A contact force in a cubic potential

(a) A particle on the line has H = −d²/dx² − (1/2)δ(x) + V with V = |x|³/4 (ħ²/2m = 1). Enclose its lowest energy E₀.
(b) As in (a), with V = 4|x|³.

Bounds are rounded outwards (lower ones down, upper ones up). Gaps and percentages come from the rounded numbers as printed.

(a) The ground state is even, so work on x > 0. The energy is ∫(ψ′² + Vψ²) − (1/4)ψ(0)². Completing the square with any W gives ∫((ψ′ + Wψ)² + Uψ²), with U = V + W′ − W², plus a boundary term. The boundary term is (W(0) − 1/4)ψ(0)², so W(0) = 1/4 gives E₀ ≥ inf U.

For W = 1/4, U = x³/4 − 1/16, and
  U + 1/16 = x³/4 ≥ 0
so E₀ ≥ −1/16 > −0.063.

With W = 1/4 + ax, inf U is largest near a = 0.426. For W = 1/4 + x/2, U = x³/4 + 1/2 − (x²/4 + x/4 + 1/16), and
  U − 3/16 = x³/4 − x²/4 − x/4 + 1/4 = (x − 1)²(x/4 + 1/4) ≥ 0
so E₀ ≥ 3/16 > 0.187.

Upper bound. In this form of the energy a trial state needs no condition at 0. Take ψ = (1 + 3x/2)φ with φ = e^(−3x/2), so that ψ′/φ = −9x/4. Averaging over the normalized φ², ⟨xⁿ⁺¹⟩/⟨xⁿ⟩ = (n + 1)/3, so ⟨x⟩ = 1/3, ⟨x²⟩ = 2/9, ⟨x³⟩ = 2/9, ⟨x⁴⟩ = 8/27 and ⟨x⁵⟩ = 40/81. Then
  norm = ⟨9x²/4 + 3x + 1⟩ = 1/2 + 1 + 1 = 5/2
  kinetic = ⟨81x²/16⟩ = 9/8
  potential = ⟨9x⁵/16 + 3x⁴/4 + x³/4⟩ = 5/18 + 2/9 + 1/18 = 5/9
Also ψ(0)²/∫φ² = 3, so E₀ ≤ (9/8 + 5/9 − 3/4)/(5/2) = 67/180 < 0.373.

So 0.187 ≤ E₀ ≤ 0.373, a gap of 47% of the height above the sum of min V and the bare contact level (0.393). Numerically (uncertified) E₀ ≈ 0.3305. On the same scale the lower bounds −0.063 and 0.187 miss it by 100% and 37%, and the upper by 11%.

(b) The boundary term is (W(0) − 1/4)ψ(0)², so W(0) = 1/4 gives E₀ ≥ inf U.

For W = 1/4, U = 4x³ − 1/16, and
  U + 1/16 = 4x³ ≥ 0
so E₀ ≥ −1/16 > −0.07.

With W = 1/4 + ax, inf U is largest near a = 1.50. For W = 1/4 + 3x/2, U = 4x³ + 3/2 − (9x²/4 + 3x/4 + 1/16), and
  U − 1 = 4x³ − 9x²/4 − 3x/4 + 7/16 = (x − 1/2)²(4x + 7/4) ≥ 0
so E₀ ≥ 1.

Upper bound. Take ψ = (1 + 5x/2)φ with φ = e^(−5x/2), so that ψ′/φ = −25x/4. Averaging over the normalized φ², ⟨xⁿ⁺¹⟩/⟨xⁿ⟩ = (n + 1)/5, so ⟨x⟩ = 1/5, ⟨x²⟩ = 2/25, ⟨x³⟩ = 6/125, ⟨x⁴⟩ = 24/625 and ⟨x⁵⟩ = 24/625. Then
  norm = ⟨25x²/4 + 5x + 1⟩ = 1/2 + 1 + 1 = 5/2
  kinetic = ⟨625x²/16⟩ = 25/8
  potential = ⟨25x⁵ + 20x⁴ + 4x³⟩ = 24/25 + 96/125 + 24/125 = 48/25
Also ψ(0)²/∫φ² = 5, so E₀ ≤ (25/8 + 48/25 − 5/4)/(5/2) = 759/500 < 1.52.

So 1.00 ≤ E₀ ≤ 1.52, a gap of 37% of the height above the sum of min V and the bare contact level (1.42). Numerically (uncertified) E₀ ≈ 1.356. On the same scale the lower bounds −0.07 and 1.00 miss it by 100% and 25%, and the upper by 12%.